Delsarte–Yudin bounds for 20 pure states on ℂP⁴ with the long-range repulsion −r

N = 20 pure states of a system with 5 levels act as classical particles. Unit vectors x and y have the distance r = √(1 − |⟨x,y⟩|²). The energy E sums −r over all 190 pairs, and E₀ is its minimum.

Bounds are rounded outwards (lower ones down, upper ones up). Gaps come from the printed bounds.

With t = |⟨x,y⟩|², a pair has f(t) = −(1 − t)^(1/2). The zonal polynomials of ℂP⁴ are P₁ = (5t − 1)/4, P₂ = (21t² − 12t + 1)/10, P₃ = (84t³ − 84t² + 21t − 1)/20, P₄ = (330t⁴ − 480t³ + 216t² − 32t + 1)/35, … By the addition theorem, each structure factor S_k = 1 + (1/10) Σ_pairs P_k(t) is a sum of squares. For h = Σ c_k P_k,
E = 200 c₀ − 10 h(1) + Σ_pairs (f − h) + 10 Σ_(k≥1) c_k S_k,
so E₀ ≥ 200 c₀ − 10 h(1) if h ≤ f and c₁, c₂, … ≥ 0.

Where should h touch f? The uniform moments are ⟨t^j⟩ = 1/5, 1/15, … If S₁ to S_m vanished, a particle's 19 partners would have Σ t^j = 20⟨t^j⟩ − 1 = 3, 1/3, … up to j = m. Rule m, the Gauss or Radau quadrature for these sums, puts w partners at each root t of a polynomial. As f's derivatives are nonnegative, its Hermite interpolant there is an h ≤ f. Each has c_k ≥ 0, and proves E₀ ≥ 10 Σ w f. The last column is the rule's own 1 + Σ w P_(m+1)(t), which no real configuration can make negative. All entries are calculated from the unrounded t and w.
m | polynomial | t (w) | f(t) | lower bound | S_(m+1)
1 | 19t − 3 | 3/19 (19) | −0.9177 | −174.35596 | 0.29
At m = 2 the rule needs w = −8.0 at t = 0. Rule 1 has S₃ = 1.5, S₄ = 0.81, S₅ = 0.99, S₆ = 1.1, S₇ = 0.94, and nothing negative up to k = 12, so by duality those degrees add nothing.

The tangent at t = 0.16 is, to 7 decimals,
h = −0.9165151 + 0.5455447(t − 0.16)
= −1.0038023 + 0.5455447t
= −0.8946933 + 0.4364358 P₁.
Here f − h = (t − 0.16)² f⁽²⁾(ξ)/2 ≥ 0, h(1) = −0.458258 and E₀ ≥ −174.3561.

The best of 1000 numerical descents has, numerically, 2 kinds of site (10 + 10), with t from 0.151 to 0.173. Its verified energy gives −174.35596 ≤ E₀ ≤ −174.35448. Random positions average −168.889, so the correlation energy (the amount that the upper bound saves) is 5.465. Relative to the correlation energy, the gap is 0.027% at degree 1.

Of the remaining gap of 0.00148, Σ (f − h) supplies 93.2% (all shares are uncertified, and from unrounded values). Here the trial's pairs are assigned to the relaxed optimum's nearest shell in t:
r | partners, relaxed | partners, trial | share of gap
0.918 | 19.0 | 19 | 93.2%
The S_k supply 6.8%. Forbidding P_k at degree 1 adds the last column to the relative gap. A 0 means zero within the solvers' tolerance.
k | c_k | relaxed S_k | trial S_k | share of gap | loss
1 | 0.436 | 0 | 2.3×10⁻⁵ | 6.8% | 286%

No slack term can exceed the gap, so a ground state has every r in [0.86, 0.98] (by interval bounds on the last f − h; the trial's least is 0.910) and S₁ ≤ 0.00148/(10c₁) ≤ 0.00034.